Ground-state bootstrap of an anharmonic well in a magnetic field

A spinless particle of unit mass and charge moves in ℝ², with ħ = 1, in a uniform field B = 2 across the plane. H = ½(p − A)² + V, with A = ½B(−y, x) and
  V = −0.5x² + 0.25x⁴ − y² + 0.5y⁴ + 0.1x²y².
Bound the ground energy E₀ on both sides.

Bounds, including those on V and trial energies, are rounded outwards (lower ones down, upper ones up). Widths, growth factors and percentages come from the printed numbers, and keep two significant digits.

Expanded,
  H = 0.5p_x² + 0.5p_y² − xp_y + yp_x + 0.25x⁴ + 0.1x²y² + 0.5y⁴ − 0.5y².
Means are averaged over the symmetries (x, y) → (−x, −y); y → −y with complex conjugation. The equations of motion are
  i[H, x] = p_x + y
  i[H, y] = p_y − x
  i[H, p_x] = p_y − x³ − 0.2xy²
  i[H, p_y] = −p_x − 0.2x²y − 2y³ + y
and stationarity gives
  O = xy: ⟨xp_y⟩ + ⟨yp_x⟩ − ⟨x²⟩ + ⟨y²⟩ = 0
  O = xp_x: ⟨p_x²⟩ + ⟨xp_y⟩ + ⟨yp_x⟩ − ⟨x⁴⟩ − 0.2⟨x²y²⟩ = 0
  O = yp_y: ⟨p_y²⟩ − ⟨xp_y⟩ − ⟨yp_x⟩ − 0.2⟨x²y²⟩ − 2⟨y⁴⟩ + ⟨y²⟩ = 0
No operator lowers the ground energy, so ⟨O†[H, O]⟩ ≥ 0:
  O = x − iy: −⟨xp_y⟩ + ⟨yp_x⟩ + ⟨x²⟩ + ⟨y²⟩ + 1 ≥ 0
  O = p_x + ip_y: −⟨p_x²⟩ − ⟨p_y²⟩ + ⟨x³p_y⟩ − 0.2⟨x²yp_x⟩ + 0.2⟨xy²p_y⟩ − 2⟨y³p_x⟩ + ⟨yp_x⟩ + 1.6⟨x²⟩ + 3.1⟨y²⟩ − 0.5 ≥ 0
  O = p_x − ip_y: ⟨p_x²⟩ + ⟨p_y²⟩ − ⟨x³p_y⟩ + 0.2⟨x²yp_x⟩ − 0.2⟨xy²p_y⟩ + 2⟨y³p_x⟩ − ⟨yp_x⟩ + 1.6⟨x²⟩ + 3.1⟨y²⟩ − 0.5 ≥ 0
  O = p_x − ix: −⟨p_x²⟩ + ⟨xp_y⟩ − ⟨yp_x⟩ − ⟨x⁴⟩ − 0.2⟨x²y²⟩ + 1.5⟨x²⟩ + 0.1⟨y²⟩ + 0.5 ≥ 0
  O = p_y − iy: −⟨p_y²⟩ + ⟨xp_y⟩ − ⟨yp_x⟩ − 0.2⟨x²y²⟩ − 2⟨y⁴⟩ + 0.1⟨x²⟩ + 4⟨y²⟩ ≥ 0
Products of x and p are Weyl-ordered.

The lowest Landau level and V ≥ −0.664, which a sum of squares proves, give E₀ ≥ 0.336. With mixed moments, H equals 0.3 + Σ v†Gv, where the positive pivots of G's Gaussian elimination show that it is a sum of squares:
  v = (y², x², 1), G = [0.5, 0.05, −0.503; 0.05, 0.25, −0.2535; −0.503, −0.2535, 0.701], pivots ≈ 0.50, 0.25, 0.026
    v†Gv = 0.25x⁴ + 0.1x²y² + 0.5y⁴ − 0.507x² − 1.006y² + 0.701
  v = (p_y, ip_x, iy, x), G = [0.5, −0.496, −0.5, −0.5; −0.496, 0.5, 0.5, 0.501; −0.5, 0.5, 0.506, 0.502; −0.5, 0.501, 0.502, 0.507], pivots ≈ 0.50, 0.0080, 0.0040, 0.0038
    v†Gv = 0.5p_x² + 0.5p_y² − xp_y + yp_x + 0.507x² + 0.506y² − 1.001
So E₀ ≥ 0.3.

By themselves, squares O†O with O above weight 2 add nothing, since their leading terms can't cancel. They count in the rows that impose both ⟨O†O⟩ ≥ 0 and ⟨O†[H, O]⟩ ≥ 0. The weights are 1 for x and y and 2 for each momentum. The table has the least and greatest ⟨H⟩ that the constraints allow, for all O up to a weight, from exactly checked semidefinite duals. The width between them is relative to E₀ − min V ≈ 1.43.

constraints | free moments | lower | upper | width | seconds
squares only | 9 | 0.336 | none | — | 0.02
both, weight 2 | 7 | 0.336 | 0.93 | 0.42 | 0.06
both, weight 3 | 15 | 0.742 | 0.864 | 0.085 | 0.08
both, weight 4 | 24 | 0.76433 | 0.778 | 0.0096 | 0.2
both, weight 5 | 39 | 0.7645348 | 0.76465 | 8.1×10⁻⁵ | 0.6
both, weight 6 | 55 | 0.76453662 | 0.76453707 | 3.1×10⁻⁷ | 2

A trial state with 46 oscillator states a mode gives E₀ ≤ 0.76453665. With constraints left out at weight 4, each bound's distance from the opposite end of the best interval, [0.76453662, 0.76453665], grows by the factor in brackets:

restriction | lower | upper
momenta appear in no product | 0.65 (×550) | 0.92 (×12)
no product of two momenta | 0.7598 (×23) | 0.814 (×3.7)
no O above weight 2 mixes variables | 0.7564 (×39) | 0.822 (×4.3)
⟨O†[H, O]⟩ ≥ 0 only to weight 3, stationarity kept | 0.742 (×110) | 0.864 (×7.4)
⟨O†O⟩ only to weight 3 | 0.7562 (×40) | 0.832 (×5.0)

With ⟨H⟩ at most the trial state's energy, the constraints bound other means, beside uncertified values.

mean of | certified at weight 4 | an optimum with squares only
L = xp_y − yp_x | [0.0194, 0.0252] | 0.73
x² + y² | [0.9006, 0.9050] | 1.73
x² − y² | [−0.0043, 0.0007] | −0.10
(x² + y²)² | [1.481, 1.495] | 3.01

The trial states (x + iy)ᵐ exp(−(x² + y²)/4v) have energies
  m = 0: 0.25/v − 0.5v + 2.35v² ≤ 0.800 at v = 0.42
  m = 1: 0.5/v − 1 − v + 7.05v² ≤ 0.943 at v = 0.35
At B = 0, weight 4 and a trial state put the ground energy in [0.25378, 0.25395], so the diamagnetic shift is in [0.510586, 0.510757]. Keeping the zero-field state adds B²⟨x² + y²⟩/8 ≈ 0.6066, which is 19% above the shift's upper bound. In other fields, at weight 4:

B | E₀ | ⟨xp_y − yp_x⟩
1 | [0.396, 0.410] | [0.006, 0.041]
3 | [1.215, 1.247] | [0.1, 1.3]
4 | [1.656, 1.737] | [0.5, 2.0]